Three qubits on a chain with XX coupling, and one mode with rotating-wave coupling

With Pauli matrices X, Y, Z and an untruncated oscillator a, in units of a's quantum,
H = 0.5(Z₁ + Z₂) + Z₃ − 0.5(X₁X₂ + X₂X₃) + a†a + [(0.5(X₁ + X₂ + X₃) − 0.5i(Y₁ + Y₂ + Y₃))a† + h.c.].
Bound the ground energy E from below, by sums of squares and by constraints on the ground state's moments.

Bounds are rounded outwards (lower ones down, upper ones up). Gaps and percentages come from the printed numbers, unless stated otherwise.

H is real and commutes with Z₁Z₂Z₃(−1)^(a†a). A Ritz state with up to 12 quanta gives E ≤ −3.72755, which is S ≈ 1.52 below the uncoupled level at −2.204. Dropping the square A†A with A = 0.5(X₁ + X₂ + X₃) − 0.5i(Y₁ + Y₂ + Y₃) + a leaves −1.5 + 0.5Z₃ − X₁X₂ − X₂X₃ − 0.5(Y₁Y₂ + X₁X₃ + Y₁Y₃ + Y₂Y₃), so E ≥ −4.5031, a gap of 0.51 S.

Any other squares A†A may be dropped too, if what remains acts on the qubits alone. Letting A combine a, a† and qubit operators of the same symmetry gives −3.9032, closing 77% of that gap. Further terms in A, the best pair first, with the runners-up in brackets:
Z₁a and Z₁a†: −3.7575, 96% closed (in their place, the pair with Z₂a would reach about −3.7632 and that with Z₃a −3.7723).
X₁X₂a and X₁X₂a†: −3.7450, 98% closed (in their place, the pair with iY₁X₂a would reach about −3.7450 and that with X₁X₂Z₃a −3.7492).
Z₁Z₂Z₃a and Z₁Z₂Z₃a†: −3.7368, 99% closed (in their place, the pair with Z₂Z₃a would reach about −3.7373 and that with iX₁Y₂Z₃a −3.7378).
Y₁Y₃a and Y₁Y₃a†: −3.7331, 99% closed (in their place, the pair with X₁Z₂X₃a would reach about −3.7331 and that with Y₁Z₂Y₃a −3.7335).

Allowing every A that is linear in the oscillator is the same as minimizing ⟨H⟩ over moments of degree 2 with all ⟨A†A⟩ ≥ 0, and gives −3.7322. An eigenstate also has ⟨[H, O]⟩ = 0, which that optimum violates. Of the most violated cases, these four gain most, with shares from unrounded bounds:
[H, X₁a] = −0.5 − 0.5Z₁ − 0.5(X₁X₂ + X₁X₃) + 0.5i(X₁Y₂ + X₁Y₃) − X₁a + iY₁a + Z₁a² − Z₁a†a has the mean 0.039. Imposed alone, it closes 12% of what is left.
[H, X₂a] = −0.5 − 0.5Z₂ − 0.5(X₁X₂ + X₂X₃) + 0.5i(Y₁X₂ + X₂Y₃) − X₂a + iY₂a + Z₂a² − Z₂a†a has the mean 0.037. Imposed alone, it closes 12% of what is left.
[H, X₁Z₃a] = −0.5Z₃ + 0.5(X₁X₃ − Z₁Z₃) − 0.5iX₁Y₃ − 0.5X₁X₂Z₃ + 0.5iX₁Y₂Z₃ − X₁Z₃a + iY₁Z₃a + iX₁X₂Y₃a − X₁X₃a² + X₁X₃a†a + Z₁Z₃a² − Z₁Z₃a†a − i(X₁Y₃a² + X₁Y₃a†a) has the mean −0.034. Imposed alone, it closes 3.3% of what is left.
[H, X₂Z₃a] = −0.5Z₃ + 0.5(X₂X₃ − Z₂Z₃) − 0.5iX₂Y₃ − 0.5X₁X₂Z₃ + 0.5iY₁X₂Z₃ + iY₃a − X₂Z₃a + iY₂Z₃a − X₂X₃a² + X₂X₃a†a + Z₂Z₃a² − Z₂Z₃a†a − i(X₂Y₃a² + X₂Y₃a†a) has the mean −0.029. Imposed alone, it closes 2.6% of what is left.
A ground state has ⟨O†[H, O]⟩ ≥ 0 as well, since O cannot lower its energy. One case limits the fourth moment:
O = a²: ⟨X₁a†²a + X₂a†²a + X₃a†²a − i(Y₁a†²a + Y₂a†²a + Y₃a†²a) + 2a†²a²⟩ ≤ 0.

In the table O runs over the products whose commutator fits the degree, and ⟨Oᵢ†[H, Oⱼ]⟩ is a positive matrix. A row keeps the bound from a subset of its constraints if that came out higher.
constraints | moments | lower bound | gap/S | time
degree 2: squares | 103 | −3.7322 | 0.0031 | 30 ms
and [H, O] | 103 | −3.7287 | 7.6e-4 | 40 ms
and O†[H, O] | 103 | −3.72846 | 6.0e-4 | 0.1 s
degree 4: squares alone | 251 | −3.7322 | 0.0031 | 0.2 s
and O†[H, O] for O = a² | 251 | −3.7287 | 7.6e-4 | 0.2 s
and [H, O] | 251 | −3.72775 | 1.3e-4 | 0.2 s
and O†[H, O] | 251 | −3.72775* | 1.3e-4 | 3 s
*Proved, but the solver was too inaccurate to tell whether these constraints give more.
Squares of degree 4 alone gain nothing, as their quartic terms cannot cancel. The solver's residuals are bounded with the ground state's ‖aᵏψ‖ ≤ 3ᵏ, which follows from taking those powers for O.

With ⟨H⟩ held below the Ritz bound, the sixth row encloses these moments of the equal mixture of ground states:
moment | first row's optimum (uncertified) | proved
⟨Z₁⟩ | −0.201 | [−0.196, −0.193]
⟨Z₂⟩ | −0.171 | [−0.167, −0.165]
⟨Z₃⟩ | −0.436 | [−0.427, −0.424]
⟨X₁X₂⟩ | 0.890 | [0.888, 0.892]
⟨X₂X₃⟩ | 0.828 | [0.828, 0.832]
⟨X₁a⟩ | −1.276 | [−1.283, −1.277]
⟨iY₁a⟩ | −0.190 | [−0.203, −0.195]
⟨X₂a⟩ | −1.297 | [−1.305, −1.299]
⟨iY₂a⟩ | −0.172 | [−0.182, −0.175]